Sums of squares for the gap of a 5-state chain with a matrix-product ground state

On an infinite chain with the states |0⟩, |1⟩, |2⟩, |3⟩, |4⟩, Ω has amplitudes ⋯A(s₁)A(s₂)⋯, where
A(0) = [[1,0,0], [0,1,0], [0,0,−1]]
A(1) = [[0,1,0], [0,0,1], [−1,0,0]]
A(2) = [[2,0,0], [0,−1,0], [0,0,−1]]
A(3) = [[0,0,2], [1,0,0], [0,−2,0]]
A(4) = [[1,0,0], [0,1,0], [0,0,1]]
In H = Σhᵢ, each h projects 2 adjacent sites on the kernel of their density matrix in Ω. Bound the bulk gap Δ.

All bounds are rounded outwards (lower ones down, upper ones up). The percentage width comes from the printed bounds.

The entries of A(s₁)A(s₂) give the 2-site states that occur in Ω:
(1,1): |00⟩ + 2|02⟩ + |04⟩ + |13⟩ + 2|20⟩ + 4|22⟩ + 2|24⟩ − 2|31⟩ + |40⟩ + 2|42⟩ + |44⟩
(1,2): |01⟩ + |10⟩ − |12⟩ + |14⟩ + 2|21⟩ − 4|33⟩ + |41⟩
(1,3): 2|03⟩ + |11⟩ + 4|23⟩ − 2|30⟩ − 2|32⟩ + 2|34⟩ + 2|43⟩
(2,1): |03⟩ − |11⟩ − |23⟩ + |30⟩ + 2|32⟩ + |34⟩ + |43⟩
(2,2): |00⟩ − |02⟩ + |04⟩ − 2|13⟩ − |20⟩ + |22⟩ − |24⟩ + |31⟩ + |40⟩ − |42⟩ + |44⟩
(2,3): |01⟩ − |10⟩ − |12⟩ + |14⟩ − |21⟩ + 2|33⟩ + |41⟩
(3,1): |01⟩ − |10⟩ − 2|12⟩ − |14⟩ + |21⟩ − 2|33⟩ − |41⟩
(3,2): 2|03⟩ − |11⟩ + 2|23⟩ − 2|30⟩ + 2|32⟩ − 2|34⟩ − 2|43⟩
(3,3): |00⟩ + |02⟩ − |04⟩ − 2|13⟩ + |20⟩ + |22⟩ − |24⟩ − 2|31⟩ − |40⟩ − |42⟩ + |44⟩
They span 9 of 25 dimensions. Products of length 2 span all 3×3 matrices and 3 sites have exactly 9 zero-energy states. So on any longer stretch those differ only by their end indices, and Ω is the infinite chain's only one. The range of h, split into the parts P that it does not mix, is the orthogonal complement, spanned by these vectors:
P₁: |00⟩ − |44⟩; |02⟩ − |20⟩; |04⟩ − |40⟩; |24⟩ − |42⟩; |00⟩ + |13⟩ − |24⟩; |00⟩ + |02⟩ + |04⟩ − |22⟩; |00⟩ − |02⟩ − |04⟩ + |24⟩; |00⟩ + |02⟩ − |04⟩ + |20⟩ + 2|31⟩
P₂: |14⟩ − |41⟩; 2|21⟩ + |33⟩; 3|01⟩ + 2|12⟩ − |14⟩; 3|10⟩ − 2|12⟩ − |14⟩ + |33⟩
P₃: |34⟩ − |43⟩; 2|11⟩ + |32⟩; 2|23⟩ + 3|30⟩ − |34⟩; 3|03⟩ − 2|23⟩ − 2|32⟩ − |34⟩

The transfer map E(X) = ΣA(s)XA(s)ᵀ is [[6,1,4], [1,3,1], [1,4,3]] on X₁₁,X₂₂,X₃₃ and [[0,1,2], [−2,1,−1], [−1,−4,−2]] on X₁₂,X₂₃,X₃₁ (likewise transposed). From (x − 2)²(x − 8)(x³ + x² − 2x − 15)² = 0 its top eigenvalue is λ = 8, with left eigenvector L = diag(1, 1, 1) and right R = diag(7, 2, 3). The next in modulus is 2.494e^(±0.74πi), so the correlation length is 0.858.

One site has density matrix [[4,0,5,0,2], [0,4,0,0,0], [5,0,11,0,3], [0,0,0,9,0], [2,0,3,0,4]]/32. A single mode Σₓe^(ikx)(Oₓ − ⟨O⟩)Ω is orthogonal to Ω, so Δ is at most its energy f/S, where f and S are the Fourier sums over all x of ⟨O₀†HOₓ⟩ and of the connected Cₓ = ⟨O₀†Oₓ⟩. The 9 best distinct bounds from the |s⟩⟨t|, with k the best multiple of π/2 or π/3 for each O:
O | ⟨O⟩ | C₀, C₁, C₂ | f | k | S | Δ ≤
|2⟩⟨0| | 5/32 | 103/1024, 19/1024, 7/1024 | 0.1207 + 0.004292 cos k | 0 | 485/3072 | 0.792
|2⟩⟨1| | 0 | 1/8, −5/256, −35/6144 | 0.1267 − 0.01794 cos k | 2π/3 | 0.1532 | 0.886
|2⟩⟨3| | 0 | 9/32, −5/128, −25/1536 | 0.29707 − 0.012909 cos k | 2π/3 | 0.36225 | 0.838
|2⟩⟨4| | 3/32 | 119/1024, 35/1024, 7/512 | 0.1207 + 0.02223 cos k | 0 | 231/1024 | 0.634
|3⟩⟨0| | 0 | 1/8, −13/768, 1/3072 | 0.0894 − 0.00447 cos k | π | 0.155 | 0.606
|3⟩⟨1| | 0 | 1/8, −1/128, −5/1024 | 0.09399 − 0.01337 cos k | π/2 | 0.1336 | 0.704
|3⟩⟨2| | 0 | 11/32, −5/128, −25/1536 | 0.231 − 0.000221 cos k | 2π/3 | 0.425 | 0.544
|3⟩⟨3| | 9/32 | 207/1024, 15/1024, 15/2048 | 0.2121 − 0.05316 cos k | 0 | 781/3072 | 0.626
|3⟩⟨4| | 0 | 1/8, 9/256, 25/3072 | 0.0894 + 0.0189 cos k | 0 | 0.223 | 0.486
Optimizing a plane wave of one tensor B that replaces the A's on 1, 2, 3 sites (36, 180, 900 parameters, 3 s) gives Δ ≤ 0.151, 0.110, 0.105 at k = 0.

Lower bounds. Let εₘ be the least nonzero level of m consecutive terms with open ends. Terms more than 1 apart commute, so their products are ≥ 0, and ‖h‖ ≤ 1. Squaring the block and adding its translates, as Knabe did, then gives Δ ≥ (mεₘ − 1)/(m − 1), which no length below makes positive. More flexibly, a semidefinite program makes Σᵢⱼhᵢhⱼ/(m − |i − j|) − γΣhᵢ/m + Y⊗1 − 1⊗Y ≥ 0 on the block, where Y acts on the excited states of m − 1 terms, within each class of strings that they connect. Over all translates Y cancels and only distant products are missing, so H² ≥ γH and Δ ≥ γ.
m | largest matrix | εₘ ≥ | unknowns in Y | γ | seconds
2 | 47 | 0.0757 | 56 | fails (≈ −0.57) | 0.03
3 | 219 | 0.0823 | 2322 | 0.0360 | 4

What mattered at m = 3. Each version of that inequality is limited by a worst block state (uncertified), whose products at distance 0, 1, … add up to about the best γ, in units of its energy. With Y = 0 it has 35, 54, 11% of its energy on successive terms, whereas Y forces equal shares.
version | % of its energy in the leading parts of h | products by distance | γ
Y = 0 | P₁: 54, P₂: 36, P₃: 10 | 1.000, −1.400, 0.095 | none
no products beyond distance 1 | P₁: 64, P₂: 21, P₃: 15 | 1.000, −1.290 | none
full | P₁: 53, P₃: 25, P₂: 22 | 1.0000, −1.0979, 0.1340 | 0.0360
The best trial state puts 52, 22, 26% of its energy in P₁, P₂, P₃.

So 0.0360 ≤ Δ ≤ 0.105, a width of 66% of the upper bound. A ring of 6 sites has gap 0.101 (uncertified).